A moment hierarchy for spins 1/2 on a polyhedron of 14 quadrilaterals and 4 hexagons

All 24 sites have spin s = 1/2. H = Σ J Sᵢ·Sⱼ over 40 bonds:
J = 1 on the path 1–2–…–24, 1–4, 1–6, 2–11, 3–10, 5–8, 7–12, 9–12, 9–20, 10–19, 11–18, 13–18, 13–20, 14–17, 15–22, 16–23, 19–24, 21–24
It has 1.7×10⁷ states and 8 site symmetries. Enclose its ground-state energy E₀.

Bounds are rounded outwards (lower ones down, upper ones up). Gaps and percentages come from the printed bounds.

Luttinger–Tisza. As a matrix, J + diag(μ) ⪰ 0 for μ = 3 on {1…8,14,15,16,17,21,22,23,24} and 4 on {9…13,18,19,20}. Then H + ½Σ μSᵢ² is a sum of squares, and E₀ ≥ −½Σ μ s(s+1) = −½(16×3×0.75 + 8×4×0.75) ≥ −30.000. With s² instead, unentangled states have ⟨H⟩ ≥ −10.000.

Or split H into solvable pieces and their symmetry images, and add up the minima. S(A) sums the spins on the sites A:
  0.5 S₉·S(8,10,12,20) ≥ −0.5×(1/2)×(2 + 1) = −0.75 [8 images]
  0.5 S₁·S(2,4,6) ≥ −0.5×(1/2)×(3/2 + 1) = −0.625 [8 images]
  0.5 S₂·S(1,3,11) ≥ −0.5×(1/2)×(3/2 + 1) = −0.625 [8 images]
Pairs in several pieces get their full J: 2×0.5 = 1 on 1–2, 1–4, 1–6, 2–3, 2–11, 9–10, 9–12, 9–20 (and pairs equivalent by symmetry). So E₀ ≥ −8×0.75 − 8×0.625 − 8×0.625 = −16. Luttinger–Tisza's optimum would make 0.5 S₉·S(8,10,12,20) ≈ −1.50, below its minimum.

Singlets on 1–2, 3–10, 4–5, 6–7, 8–9, 11–18, 12–13, 14–17, 15–22, 16–23, 19–24, 20–21 give E₀ ≤ −12×0.75 = −9.

Matrix-product states of spin 0 keeping 10, 30 and 100 multiplets (2 s) certify E₀ ≤ −14.663, −14.679 and −14.679. From below, minimize ⟨H⟩ over moments that obey ⟨O†O⟩ ≥ 0 for O in a growing span of operators, and two commutator conditions that any ground state meets. Quadratics are Sᵢ·Sⱼ, Sᵢ×Sⱼ and the symmetric traceless tensors SᵢᵃSⱼᵇ. Gaps are relative to the best trial energy, −14.679:
  the identity and the 24 spins, which is Luttinger–Tisza with the best μ (42 moments, <0.1 s): E₀ ≥ −30.000, gap 104%
  + quadratics on the 40 bonds (351 moments, 0.2 s): E₀ ≥ −15.257, gap 3.9%
  + quadratics on 104 pairs within distance 2 (1615 moments, 4 s): E₀ ≥ −15.108, gap 2.9%
  + ⟨[H, Sᵢ·Sⱼ×Sₖ]⟩ = 0 on connected sites (1615 moments, 4 s): no gain at this precision
  + ⟨[O†, [H, O]]⟩ ≥ 0 on bonds (1615 moments, 4 s): E₀ ≥ −15.053, gap 2.5%
So −0.6273 ≤ E₀/24 ≤ −0.6116. Entanglement gains at least −10 + 14.679 = 4.679, and the enclosure's width, 0.374, is 8.0% of that.

The quadratics gain 14.892 in reaching −15.108. That bound barely changes without Sᵢ·Sⱼ, falls to −15.438 (2% of the gain lost) without Sᵢ×Sⱼ and barely changes without the tensors.

Uncertified mean ⟨Sᵢ·Sⱼ⟩ in the last relaxation (trial state in brackets), for 60 of the 276 pairs:
  distance 1: −0.390 (−0.378) on 8 pairs like 1–2, −0.424 (−0.429) on 4 pairs like 1–4, −0.375 (−0.361) on 4 pairs like 1–6, −0.440 (−0.443) on 4 pairs like 2–3, −0.343 (−0.326) on 8 pairs like 2–11, −0.350 (−0.342) on 4 pairs like 9–10, −0.371 (−0.372) on 4 pairs like 9–12
  distance 2: 0.228 (0.222) on 8 pairs like 1–3
  distance 3: −0.195 (−0.174) on 8 pairs like 1–8
  distance 4: 0.188 (0.139) on 8 pairs like 1–9
The pieces' gap of 9.0% arises as the trial state's unrounded correlations give 0.5 S₉·S(8,10,12,20) ≈ −0.68 against −0.75, 0.5 S₁·S(2,4,6) ≈ −0.58 against −0.625 and 0.5 S₂·S(1,3,11) ≈ −0.57 against −0.625.

With ⟨H⟩ at most the trial energy, quadratics and commutators certify that in any ground state ⟨Sᵢ·Sⱼ⟩, averaged over the 8 pairs like 2–11, is in [−0.435, −0.215], out of [−0.75, 0.25]. Likewise S(S+1) ≤ 4.3, so the total spin is at most 1. As no loop is frustrated, Lieb–Mattis does better, and gives exactly 0.